Moment bounds for a linear bridge between two t₂g⁴ ions

The cluster has eight orbitals and 12 electrons, with model parameters in eV:
- ions A and B: orbitals xz, yz and xy at ε = −5.4, with xz and yz raised by 0.5; U = 4, J = 0.8
- ligand L: orbitals x and y at ε = −6; U = 3, J = 0.6
Each atom has Σ εᵢnᵢ + U Σ nᵢ↑nᵢ↓, plus Kanamori's (U − 5J/2)nᵢnⱼ − 2J Sᵢ·Sⱼ + J(c†ᵢ↑c†ᵢ↓cⱼ↓cⱼ↑ + h.c.) for each pair of its orbitals. The hopping −t Σσ (c†ᵢσ cⱼσ + h.c.) has t = 0.5 for A(xz)–L(x), A(yz)–L(y), B(xz)–L(x) and B(yz)–L(y).

E(S) is this finite model's lowest energy with total spin S, measured from −26 eV, the rounded minimum without hopping. Do high-degree operators on single atoms or bilinears between atoms give the better lower bound?

Bounds are rounded outwards (lower ones down, upper ones up). Gaps and percentages come from the printed numbers, and those marked ≤ are rounded up.

Writing n(s) for n electrons with spin s, the interacting atoms have these lowest energies at and near their fillings:
- A and B: 3(1/2) at −8.143; 3(3/2) at −10.4; 4(0) at −5.4; 4(1) at −7; 5(1/2) at −1.5
- L: 2(0) at −9.6; 2(1) at −10.8; 3(1/2) at −12; 4(0) at −12

Without hopping, a lowest state has 4(1) on A, 4(0) on L and 4(1) on B, at −7 − 12 − 7. With it, numerical eigenvectors give E(0) ≤ −0.18264, E(1) ≤ −0.18126 and E(2) ≤ −0.17849. For certified lower bounds we minimize ⟨H⟩ over symmetric moments that make ⟨X†Y⟩ positive semidefinite for X and Y in one list for the whole cluster, in a state annihilated by Σnᵢ − 12, by the total Sᶻ − S and S⁺, and by operators that lead to an impossible sector. The list always has 1, c, c† and the bilinears within each atom.

One route adds the bilinears between atoms, which gives the D, Q and G conditions. The other makes each interacting atom's density matrix positive, and adds the spin-½ parts of its cubic operators c†cc and quintic ones c†c†ccc, with adjoints, in which just one orbital, a hopping one, appears an odd number of times. For example, with A's orbitals numbered in order, the commutator of c₁↑ with that atom's energy is −4.9c₁↑ + 4n₁↓c₁↑ + 1.6n₂↑c₁↑ + 2.4n₂↓c₁↑ − 0.8S⁻₂c₁↓ + 0.8c†₁↓c₂↓c₂↑ + 1.6n₃↑c₁↑ + 2.4n₃↓c₁↑ − 0.8S⁻₃c₁↓ + 0.8c†₁↓c₃↓c₃↑. Spin dressing adds Sᶻc↑ + S⁻c↓, with an ion's spin and another atom's hopping electron.

constraints | moments for each S | seconds | E(0) ≥ | E(1) ≥ | E(2) ≥ | gap/|E(0)|
atomic density matrices | 71, 135, 135 | 0.3 | −0.358 | −0.2684 | −0.17892 | 96%
those + cubic | 145, 283, 283 | 1.4 | −0.1849 | −0.1843 | −0.17852 | 1.2%
those + cubic + quintic | 690, 1373, 1373 | 44 | −0.1842 | −0.1834 | −0.17852 | 0.85%
DQG | 95, 208, 208 | 0.5 | −0.18348 | −0.18133 | −0.17851 | 0.46%
DQG + atomic density matrices | 116, 249, 249 | 1.4 | −0.18348 | −0.18133 | −0.17851 | 0.46%
both routes | 717, 1451, 1451 | 70 | −0.18306 | −0.18132 | −0.17850 | 0.23%
both + spin dressing | 809, 1659, 1659 | 96 | −0.18279 | −0.18132 | −0.17850 | 0.082%

For the singlet, which hopping takes down to −0.183 eV, the atomic route leaves 1.9 times the gap that DQG does. The trial states put the triplet 1.38 meV above the singlet, and the table proves at least 1.32 meV. These are some uncertified optimal moments for S = 0, each rounded on its own, where a hop is Σσ (c†c + h.c.).

mean of | first row | with cubic | DQG | last row | trial state, symmetrized
electrons in A(xz) | 1.016 | 1.008 | 1.008 | 1.008 | 1.008
electrons in A(xy) | 2.000 | 2.000 | 2.000 | 2.000 | 2.000
electrons in L(x) | 1.968 | 1.983 | 1.983 | 1.984 | 1.984
spin squared on A | 1.961 | 1.977 | 1.978 | 1.979 | 1.979
hop A(xz)–L(x) | 0.352 | 0.188 | 0.185 | 0.184 | 0.183
spin product of A and B | −1.937 | −1.964 | −1.966 | −1.966 | −1.967

Scaling every hopping changes the comparison as follows, leaving out S = 2 (within 1 meV throughout).

S | factor | E(S) ≤ | with cubic | gap | DQG | gap
0 | 0.25 | −0.011367 | −0.011377 | ≤0.09% | −0.011372 | ≤0.05%
0 | 0.5 | −0.045508 | −0.04566 | 0.33% | −0.045564 | 0.12%
0 | 2 | −0.7392 | −0.7687 | 4.0% | −0.7495 | 1.4%
0 | 4 | −3.0513 | −3.250 | 6.5% | −3.0998 | 1.6%
1 | 0.25 | −0.011361 | −0.011375 | 0.12% | −0.011363 | ≤0.02%
1 | 0.5 | −0.045419 | −0.04562 | 0.44% | −0.045424 | ≤0.02%
1 | 2 | −0.71880 | −0.7571 | 5.3% | −0.71971 | 0.13%
1 | 4 | −2.7644 | −3.043 | 10% | −2.7698 | 0.20%